Testing seven moments of three qubits

X, Y, Z are Pauli matrices. Does any state have these means?
  (a) ⟨X₁X₃⟩ = 0.7, ⟨X₂Z₃⟩ = 0.2, ⟨Y₁Y₃⟩ = 0.2, ⟨Z₁X₂⟩ = 0.1, ⟨Z₁Z₃⟩ = 0.5, ⟨Y₁Y₂Z₃⟩ = 0.4, ⟨Z₁Y₂Y₃⟩ = 0
  (b) ⟨X₁X₃⟩ = 0.4, ⟨X₂Z₃⟩ = 0.2, ⟨Y₁Y₃⟩ = 0.4, ⟨Z₁X₂⟩ = −0.2, ⟨Z₁Z₃⟩ = −0.2, ⟨Y₁Y₂Z₃⟩ = −0.4, ⟨Z₁Y₂Y₃⟩ = 0
  (c) ⟨X₁X₃⟩ = −0.3, ⟨X₂Z₃⟩ = −0.4, ⟨Y₁Y₃⟩ = −0.4, ⟨Z₁X₂⟩ = −0.1, ⟨Z₁Z₃⟩ = 0.5, ⟨Y₁Y₂Z₃⟩ = −0.4, ⟨Z₁Y₂Y₃⟩ = −0.5
  (d) ⟨X₁X₃⟩ = −0.7, ⟨X₂Z₃⟩ = 0.2, ⟨Y₁Y₃⟩ = 0.5, ⟨Z₁X₂⟩ = −0.4, ⟨Z₁Z₃⟩ = 0, ⟨Y₁Y₂Z₃⟩ = 0.5, ⟨Z₁Y₂Y₃⟩ = 0.1

(a) For A = x₁·Z₁ + x₂·X₂ + x₃·iY₁X₃ + x₄·Z₃ + x₅·Y₂Y₃ with real x, every state has ⟨A†A⟩ = xᵀMx ≥ 0. Here Mᵢⱼ is the real part of ⟨Oᵢ†Oⱼ⟩, for the operators O in A:
  M₁₁ = 1; M₁₂ = ⟨Z₁X₂⟩; M₁₃ = ⟨X₁X₃⟩; M₁₄ = ⟨Z₁Z₃⟩; M₁₅ = ⟨Z₁Y₂Y₃⟩
  M₂₂ = 1; M₂₃ = 0; M₂₄ = ⟨X₂Z₃⟩; M₂₅ = 0
  M₃₃ = 1; M₃₄ = −⟨Y₁Y₃⟩; M₃₅ = ⟨Y₁Y₂Z₃⟩
  M₄₄ = 1; M₄₅ = 0
  M₅₅ = 1
With the given numbers, M = [[1, 0.1, 0.7, 0.5, 0], [0.1, 1, 0, 0.2, 0], [0.7, 0, 1, −0.2, 0.4], [0.5, 0.2, −0.2, 1, 0], [0, 0, 0.4, 0, 1]]. No principal 2 × 2 minor is negative. Completing squares,
  10xᵀMx = (2/5)(2x₃ + 5x₅)² + (1/10)(x₁ + 10x₂ + 2x₄)² + (1/60)(12x₁ − 5x₃ + 24x₄)² + (1/30)(15x₁ + 16x₃)² − (11/20)x₃².

The squared forms are independent, so a negative coefficient makes xᵀMx negative for some x, and no state has these means. For example, A = 3Z₁ − 3iY₁X₃ − 2Z₃ + Y₂Y₃ demands 23 − 18⟨X₁X₃⟩ − 12⟨Z₁Z₃⟩ + 6⟨Z₁Y₂Y₃⟩ − 12⟨Y₁Y₃⟩ − 6⟨Y₁Y₂Z₃⟩ ≥ 0, but 23 − 18·0.7 − 12·0.5 − 12·0.2 − 6·0.4 = −0.4.

(b) With the given numbers, M = [[1, −0.2, 0.4, −0.2, 0], [−0.2, 1, 0, 0.2, 0], [0.4, 0, 1, −0.4, −0.4], [−0.2, 0.2, −0.4, 1, 0], [0, 0, −0.4, 0, 1]]. Completing squares,
  5xᵀMx = (1/5)(−2x₃ + 5x₅)² + (1/5)(−x₁ + 5x₂ + x₄)² + (1/30)(12x₁ + 5x₃ − 2x₄)² + (1/42)(−5x₃ + 14x₄)² + (97/35)x₃².

No square has a negative coefficient, which proves nothing by itself. But the means are those of |↑↑↓⟩ − 2|↑↓↑⟩ + |↑↓↓⟩ + 3|↓↑↑⟩ − 2|↓↑↓⟩ + |↓↓↑⟩ (with Z = 1 on ↑), of squared norm 20.

(c) With the given numbers, M = [[1, −0.1, −0.3, 0.5, −0.5], [−0.1, 1, 0, −0.4, 0], [−0.3, 0, 1, 0.4, −0.4], [0.5, −0.4, 0.4, 1, 0], [−0.5, 0, −0.4, 0, 1]]. Completing squares,
  10xᵀMx = (1/10)(−x₁ + 10x₂ − 4x₄)² + (1/10)(−5x₁ − 4x₃ + 10x₅)² + (1/185)(37x₁ − 25x₃ + 23x₄)² + (1/7585)(263x₃ + 205x₄)² − (168/41)x₃².

No state has these means: A = Z₁ + iY₁X₃ − Z₃ + Y₂Y₃ demands 4 + 2⟨X₁X₃⟩ − 2⟨Z₁Z₃⟩ + 2⟨Z₁Y₂Y₃⟩ + 2⟨Y₁Y₃⟩ + 2⟨Y₁Y₂Z₃⟩ ≥ 0, but 4 + 2·(−0.3) − 2·0.5 + 2·(−0.5) + 2·(−0.4) + 2·(−0.4) = −0.2.

(d) With the given numbers, M = [[1, −0.4, −0.7, 0, 0.1], [−0.4, 1, 0, 0.2, 0], [−0.7, 0, 1, −0.5, 0.5], [0, 0.2, −0.5, 1, 0], [0.1, 0, 0.5, 0, 1]]. Completing squares,
  10xᵀMx = (2/5)(−2x₁ + 5x₂ + x₄)² + (1/10)(x₁ + 5x₃ + 10x₅)² + (5/6)(−3x₁ + 3x₃ − 2x₄)² + (1/20)(4x₁ − 21x₄)² − (947/60)x₄².

No state has these means: A = 2Z₁ + X₂ + 2iY₁X₃ + Z₃ − Y₂Y₃ demands 11 + 4⟨Z₁X₂⟩ + 8⟨X₁X₃⟩ + 4⟨Z₁Z₃⟩ − 4⟨Z₁Y₂Y₃⟩ + 2⟨X₂Z₃⟩ − 4⟨Y₁Y₃⟩ − 4⟨Y₁Y₂Z₃⟩ ≥ 0, but 11 + 4·(−0.4) + 8·(−0.7) − 4·0.1 + 2·0.2 − 4·0.5 − 4·0.5 = −0.2.